Bounds on He₄⁶⁺ (right-angled pyramid, R = 1.25 bohr) carried over from other molecules

Two electrons move in the continuum around fixed nuclei: He(2), He(3) and He(4) are each a distance R from He(1), in three perpendicular directions, where R = 1.25. In atomic units Ĥ = h₁ + h₂ + 1/r₁₂, with h = −∇²/2 − 2/r_He(1) − 2/r_He(2) − 2/r_He(3) − 2/r_He(4). Energies omit the nuclear repulsion, 3·4/1.25 + 3·4/1.7678 ≈ 16.388. The point group is C3v, with He(1) at (0, 0, −0.54), He(2) at (1.02, 0, 0.18), He(3) at (−0.51, 0.88, 0.18) and He(4) at (−0.51, −0.88, 0.18). How well do certified results for other charges and sizes bound the energy E of its lowest singlet and triplet, with no new integral?

Bounds are rounded outwards (lower ones down, upper ones up), with L/κ and its weighted sum rounded down and the cost of missing charge up. Percentages come from the printed numbers.

Let another molecule have the certified lower bound L, and fit on some of these centres when enlarged κ times. Scaling gives κT − ΣZ/r + 1/r₁₂ ≥ L/κ with its charges Z, where T is the kinetic energy. Averaging over equivalent placings shares those charges out. From a library of solved molecules of comparable charge and size, a linear program picks some, with weights w that use no more repulsion than Ĥ has (Σw ≤ 1), and leave a share t = 1 − Σwκ ≥ 0 of T. If charges totalling z are missing once w is rounded down, they and tT are bounded like a hydrogenic atom, which costs z²/t for singlets and 5z²/(8t) for triplets. Then E is at least Σ wL/κ less that cost. Each row names a molecule, its charges and the centres that it is put on, and κ is the first two centres' distance here over that in the molecule (rounded up if irrational).

singlets of diatomics | L | κ | Z at He(1) | Z at He(2) | L/κ | w
Li₂⁴⁺ (3, 3) on He(1), He(2) | −11.539 | 1.25/2 = 0.625 | 3 | 1 | −18.463 | 0.246
Li₂⁴⁺ (3, 3) on He(2), He(3) | −11.539 | 1.767767/2 ≈ 0.88389 | 0 | 2 | −13.055 | 0.336
B₂⁸⁺ (5, 5) on He(1), He(2) | −34.558 | 1.25/1 = 1.25 | 5 | 5/3 | −27.647 | 0.252
C₂¹⁰⁺ (6, 6) on He(2), He(3) | −44.857 | 1.767767/1.25 ≈ 1.41422 | 0 | 4 | −31.719 | 0.165
weighted sum |  | 0.99908334 | 1.998 | 1.998 | −21.1291 | 0.999

With z = 0.002 + 3·0.002 and t = 0.00091666, E ≥ −21.1291 − 0.0699 = −21.1990.

singlets of up to three centres | L | κ | Z at He(1) | Z at He(2) | L/κ | w
He₃⁴⁺ (2, 2, 2) on He(2), He(1), He(3) | −10.137 | 1.25/1.25 = 1 | 2 | 4/3 | −10.137 | 0.116
He₃⁴⁺ (2, 2, 2) on He(2), He(1), He(3) | −7.594 | 1.25/2 = 0.625 | 2 | 4/3 | −12.151 | 0.439
Be₃¹⁰⁺ (4, 4, 4) on He(2), He(1), He(3) | −36.390 | 1.25/0.8 = 1.5625 | 4 | 8/3 | −23.290 | 0.222
Li₃⁷⁺ (3, 3, 3) on He(2), He(3), He(4) | −17.318 | 1.767767/1.5 ≈ 1.17852 | 0 | 3 | −14.695 | 0.222
weighted sum |  | 0.99888144 | 1.998 | 1.998 | −14.9429 | 0.999

With z = 0.002 + 3·0.002 and t = 0.00111856, E ≥ −14.9429 − 0.0573 = −15.0002.

singlets of up to four centres | L | κ | Z at He(1) | Z at He(2) | L/κ | w
He₃⁴⁺ (2, 2, 2) on He(2), He(1), He(3) | −7.594 | 1.25/2 = 0.625 | 2 | 4/3 | −12.151 | 0.16
Li₃⁷⁺ (3, 3, 3) on He(2), He(1), He(3) | −16.408 | 1.25/1.5 = 5/6 | 3 | 2 | −19.690 | 0.18
Be₃¹⁰⁺ (4, 4, 4) on He(2), He(1), He(3) | −36.390 | 1.25/0.8 = 1.5625 | 4 | 8/3 | −23.290 | 0.16
He₃H⁵⁺ (1, 2, 2, 2) on He(1), He(2), He(3), He(4) | −10.669 | 1.25/1.25 = 1 | 1 | 2 | −10.669 | 0.5
weighted sum |  | 1 | 2 | 2 | −14.5493 | 1

No charge is missing, so E ≥ −14.5493. From above, the library's best singlet trial function for this shape, that of He₃H⁵⁺ (1, 2, 2, 2) on He(1), He(2), He(3), He(4), with κ = 1, has T ≤ 3.198, 1/r₁₂ ≤ 0.827 and Σ1/r ≥ 2.192 at He(1) and 2.083 at He(2)/He(3)/He(4), so E ≤ 3.198 + (0.827 − 2·2.192 − 6·2.083) ≤ −12.857.

triplets of diatomics | L | κ | Z at He(1) | Z at He(2) | L/κ | w
Li₂⁴⁺ (3, 3) on He(2), He(3) | −11.508 | 1.767767/2 ≈ 0.88389 | 0 | 2 | −13.020 | 0.161
B₂⁸⁺ (5, 5) on He(1), He(2) | −34.001 | 1.25/1 = 1.25 | 5 | 5/3 | −27.201 | 0.4
C₂¹⁰⁺ (6, 6) on He(2), He(3) | −44.837 | 1.767767/1.25 ≈ 1.41422 | 0 | 4 | −31.705 | 0.252
weighted sum |  | 0.99868973 | 2 | 599/300 | −20.9663 | 0.813

With z = 3·1/300 and t = 0.00131027, E ≥ −20.9663 − 0.0478 = −21.0141.

triplets of up to three centres | L | κ | Z at He(1) | Z at He(2) | L/κ | w
He₃⁴⁺ (2, 2, 2) on He(2), He(1), He(3) | −7.376 | 1.25/2 = 0.625 | 2 | 4/3 | −11.802 | 0.411
Be₃¹⁰⁺ (4, 4, 4) on He(2), He(1), He(3) | −34.012 | 1.25/0.8 = 1.5625 | 4 | 8/3 | −21.768 | 0.294
He₃⁴⁺ (2, 2, 2) on He(2), He(3), He(4) | −7.643 | 1.767767/2 ≈ 0.88389 | 0 | 2 | −8.648 | 0.215
Li₃⁷⁺ (3, 3, 3) on He(2), He(3), He(4) | −16.639 | 1.767767/1.5 ≈ 1.17852 | 0 | 3 | −14.119 | 0.078
weighted sum |  | 0.99821091 | 1.998 | 1.996 | −14.2111 | 0.998

With z = 0.002 + 3·0.004 and t = 0.00178909, E ≥ −14.2111 − 0.0685 = −14.2796.

triplets of up to four centres | L | κ | Z at He(1) | Z at He(2) | L/κ | w
Li₃⁷⁺ (3, 3, 3) on He(2), He(1), He(3) | −16.009 | 1.25/1.5 = 5/6 | 3 | 2 | −19.211 | 0.298
Be₃¹⁰⁺ (4, 4, 4) on He(2), He(1), He(3) | −34.012 | 1.25/0.8 = 1.5625 | 4 | 8/3 | −21.768 | 0.11
He₃H⁵⁺ (1, 2, 2, 2) on He(1), He(2), He(3), He(4) | −9.868 | 1.25/1.25 = 1 | 1 | 2 | −9.868 | 0.518
HeH₃³⁺ (2, 1, 1, 1) on He(1), He(2), He(3), He(4) | −5.862 | 1.25/1.5 = 5/6 | 2 | 1 | −7.035 | 0.073
weighted sum |  | 23977/24000 | 1.998 | 1199/600 | −13.7446 | 0.999

With z = 0.002 + 3·1/600 and t = 23/24000, E ≥ −13.7446 − 0.0320 = −13.7766. From above, the library's best triplet trial function for this shape, that of He₃H⁵⁺ (1, 2, 2, 2) on He(1), He(2), He(3), He(4), with κ = 1, has T ≤ 4.432, 1/r₁₂ ≤ 0.617 and Σ1/r ≥ 1.900 at He(1) and 2.169 at He(2)/He(3)/He(4), so E ≤ 4.432 + (0.617 − 2·1.900 − 6·2.169) ≤ −11.765.

Solving this system directly shows the losses. In brackets is each bound's distance from the direct upper bound, relative to the ionization energy (the ion's ground energy, from a separate trial function, less this level's upper bound: −7.175 + 13.261 = 6.086 for ¹A₁, −7.175 + 12.012 = 4.837 for ³E):

spin | direct enclosure | direct, without electron repulsion | carried lower bounds | carried upper bound
singlet | [−13.2617578, −13.2616899] | −14.354 (18%) | −21.1990 (130%), −15.0002 (29%), −14.5493 (21%) | −12.857 (6.6%)
triplet | [−12.012296, −12.012008] | −12.723 (15%) | −21.0141 (186%), −14.2796 (47%), −13.7766 (36%) | −11.765 (5.1%)